When does the finite-range well (1 − √r)²/r first bind in the s wave? Pointwise and averaged bounds

Take H = −∇² − g v(r) (ħ = 1, mass ½) in the continuum in three dimensions, with v(r) = (1 − √r)²/r for r < 1 and v = 0 beyond. Bound states with ℓ = 0 appear at g = g₁, g₂, …. Write the radial function at zero energy as f, and bound g₁ by iterating from f₀ = 1. Compare the start 1 − r⁴/5, and the case of ℓ = 1.

Bounds are rounded outwards (lower ones down, upper ones up), and Temple's parameter ρ is rounded down. Errors and gaps come from the printed numbers.

Let h = Gf be the bounded solution of −h″ − 2h′/r = v f on r ≤ 1 with h′(1) = −h(1), which joins on to the radial function 1/r outside. G has a positive kernel and eigenvalues 1/gⱼ, so g₁ lies between the extremes of f/Gf for any positive f (Collatz–Wielandt). Put fₙ₊₁ = Gfₙ.

v f₀ = 1/r − 2/√r + 1
f₁ = 1/6 − r/2 + 8r^(3/2)/15 − r²/6
f₀/f₁ has its minimum 1/(1/6) = 6 at r = 0, and has its maximum 1/(1/30) = 30 at r = 1.
v f₁ = 1/(6r) − 1/(3√r) − 1/3 + 23√r/15 − 26r/15 + 13r^(3/2)/15 − r²/6
f₂ = 27/1400 − r/12 + 4r^(3/2)/45 + r²/18 − 92r^(5/2)/525 + 13r³/90 − 52r^(7/2)/945 + r⁴/120
f₁/f₂ has its minimum (1/6)/(27/1400) = 700/81 ≈ 8.6420 at r = 0, and has its maximum (1/30)/(11/3780) = 126/11 ≈ 11.455 at r = 1.
v f₂ = 27/(1400r) − 27/(700√r) − 269/4200 + 23√r/90 − 37r/180 − 311r^(3/2)/1575 + 289r²/525 − 2453r^(5/2)/4725 + 1987r³/7560 − 271r^(7/2)/3780 + r⁴/120
f₃ = 26269/13097700 − 27r/2800 + 9r^(3/2)/875 + 269r²/25200 − 46r^(5/2)/1575 + 37r³/2160 + 1244r^(7/2)/99225 − 289r⁴/10500 + 892r^(9/2)/42525 − 1987r⁵/226800 + 271r^(11/2)/135135 − r⁶/5040
f₂/f₃ has its minimum (27/1400)/(26269/13097700) = 505197/52538 ≈ 9.6158 at r = 0, and has its maximum (11/3780)/(593/2106000) = 42900/4151 ≈ 10.335 at r = 1. Then f₄ is found in the same way, but not written out.

G is symmetric, so aᵢ₊ⱼ = ∫₀¹ r² v fᵢ fⱼ dr depends only on i + j, and each aₖ/aₖ₊₁ is a Rayleigh quotient above g₁.
a₀ = 1/2 − 4/5 + 1/3 = 1/30 ≈ 0.03333333
a₁ = 1/12 − 2/15 − 1/9 + 46/105 − 13/30 + 26/135 − 1/30 = 11/3780 ≈ 0.002910053, a₀/a₁ = 126/11 ≈ 11.45455
a₂ = 593/2106000 ≈ 0.0002815764, a₁/a₂ = 42900/4151 ≈ 10.33486
a₃ ≈ 0.00002781893, a₂/a₃ = 16300977/1610489 ≈ 10.12176
a₄ ≈ 2.762057×10⁻⁶, a₃/a₄ ≈ 10.07182

Temple's inequality needs a number ρ ≤ g₂. Here Tr G = ∫₀¹ r v dr = 1/6 ≈ 0.16667, so g₁ ≤ a₁/a₂ ≤ 10.34 gives g₂ ≥ 1/(1/6 − 1/10.34) ≥ 14.2. With ρ = 14.2, g₁ ≥ (ρaₖ₊₁ − aₖ)/(ρaₖ₊₂ − aₖ₊₁) if the numerator is positive, and k = 0 gives about 0.00798942/0.00108833. The row for fₙ gives the extremes of fₙ₋₁/fₙ, and then Temple's lower and Rayleigh's upper bound from the unrounded moments up to a₂ₙ, each pair with its relative gap.

iterate | least ratio | greatest | gap/g₁ | Temple | Rayleigh | gap/g₁
f₁ | 6.0 | 30.0 | 239% | 7.3 | 10.34 | 30%
f₂ | 8.6 | 11.5 | 29% | 9.94 | 10.072 | 1.3%
f₃ | 9.61 | 10.34 | 7.3% | 10.0481 | 10.0561 | 0.080%
f₄ | 9.92 | 10.122 | 2.0% | 10.05443 | 10.054969 | 0.0054%

A validated node count gives 10.0548899 < g₁ < 10.0548900, and g₂ ≈ 38.20. Measured from the middle of that interval, the last step divided the least ratio's error by 3.3 and Rayleigh's by 15. Knowing g₂ ≥ 38.2 would raise Temple's bound at f₂ to 10.05393, and cut its error from 1.1% to 0.0095%.

Starting instead from f₀ = 1 − r⁴/5:
v f₀ = 1/r − 2/√r + 1 − r³/5 + 2r^(7/2)/5 − r⁴/5
f₁ = 137/825 − r/2 + 8r^(3/2)/15 − r²/6 + r⁵/150 − 8r^(11/2)/715 + r⁶/210
f₀/f₁ has its minimum 1/(137/825) = 825/137 ≈ 6.0219 at r = 0, and has its maximum (4/5)/(3/91) = 364/15 ≈ 24.267 at r = 1.
v f₁ = 137/(825r) − 274/(825√r) − 551/1650 + 23√r/15 − 26r/15 + 13r^(3/2)/15 − r²/6 + r⁴/150 − 263r^(9/2)/10725 + 846r⁵/25025 − 311r^(11/2)/15015 + r⁶/210
f₂ = 190657/9937200 − 137r/1650 + 1096r^(3/2)/12375 + 551r²/9900 − 92r^(5/2)/525 + 13r³/90 − 52r^(7/2)/945 + r⁴/120 − r⁶/6300 + 1052r^(13/2)/2091375 − 423r⁷/700700 + 1244r^(15/2)/3828825 − r⁸/15120
f₁/f₂ has its minimum (137/825)/(190657/9937200) = 18151952/2097227 ≈ 8.6552 at r = 0, and has its maximum (3/91)/(60371/20884500) = 688500/60371 ≈ 11.404 at r = 1.
a₀ = 1/2 − 4/5 + 1/3 − 1/15 + 8/65 − 2/35 + 1/250 − 4/525 + 1/275 = 12244/375375 ≈ 0.03261805
a₁ ≈ 0.0028715512, a₀/a₁ ≈ 11.35903
a₂ ≈ 0.00027815457, a₁/a₂ ≈ 10.32358
So a₁/a₂ gives g₁ ≤ 10.33, an error of 2.7% instead of 2.8%, and f₁/f₂ lies between 8.6 and 11.5, a gap of 29% again.

For ℓ = 1, the radial function is r f, −h″ − 4h′/r = v f with h′(1) = −3h(1), and aᵢ₊ⱼ = ∫₀¹ r⁴ v fᵢ fⱼ dr. From f₀ = 1:
v f₀ = 1/r − 2/√r + 1
f₁ = 1/18 − r/4 + 8r^(3/2)/27 − r²/10
f₀/f₁ has its minimum 1/(1/18) = 18 at r = 0, and has its maximum 1/(1/540) = 540 at r = 1.
v f₁ = 1/(18r) − 1/(9√r) − 7/36 + 43√r/54 − 509r/540 + 67r^(3/2)/135 − r²/10
f₂ = 61/34020 − r/72 + 4r^(3/2)/243 + 7r²/360 − 86r^(5/2)/1485 + 509r³/9720 − 268r^(7/2)/12285 + r⁴/280
f₁/f₂ has its minimum (1/18)/(61/34020) = 1890/61 ≈ 30.984 at r = 0, and has its maximum (1/540)/(19/972972) = 9009/95 ≈ 94.832 at r = 1.
a₀ = 1/4 − 4/9 + 1/5 = 1/180 ≈ 0.005555556
a₁ = 1/72 − 2/81 − 7/180 + 43/297 − 509/3240 + 134/1755 − 1/70 = 19/324324 ≈ 0.00005858339, a₀/a₁ = 9009/95 ≈ 94.83158
a₂ = 2003/2290226400 ≈ 8.745860×10⁻⁷, a₁/a₂ = 1744200/26039 ≈ 66.98414
a₃ ≈ 1.4743175×10⁻⁸, a₂/a₃ = 374024196/6305045 ≈ 59.32142
a₄ ≈ 2.6144390×10⁻¹⁰, a₃/a₄ ≈ 56.39135
Tr G³ = 263/35026992 ≈ 7.5085×10⁻⁶ and g₁ ≤ a₁/a₂ ≤ 66.99 allow ρ = 62. Temple's quotient at f₂ is about (3.94908×10⁻⁸)/(1.46635×10⁻⁹), so the moments give 26.9 ≤ g₁ ≤ 56.4, while f₁/f₂ lies between 30.9 and 94.9. These gaps are 55% and 119% of the node count's g₁ ≈ 53.92.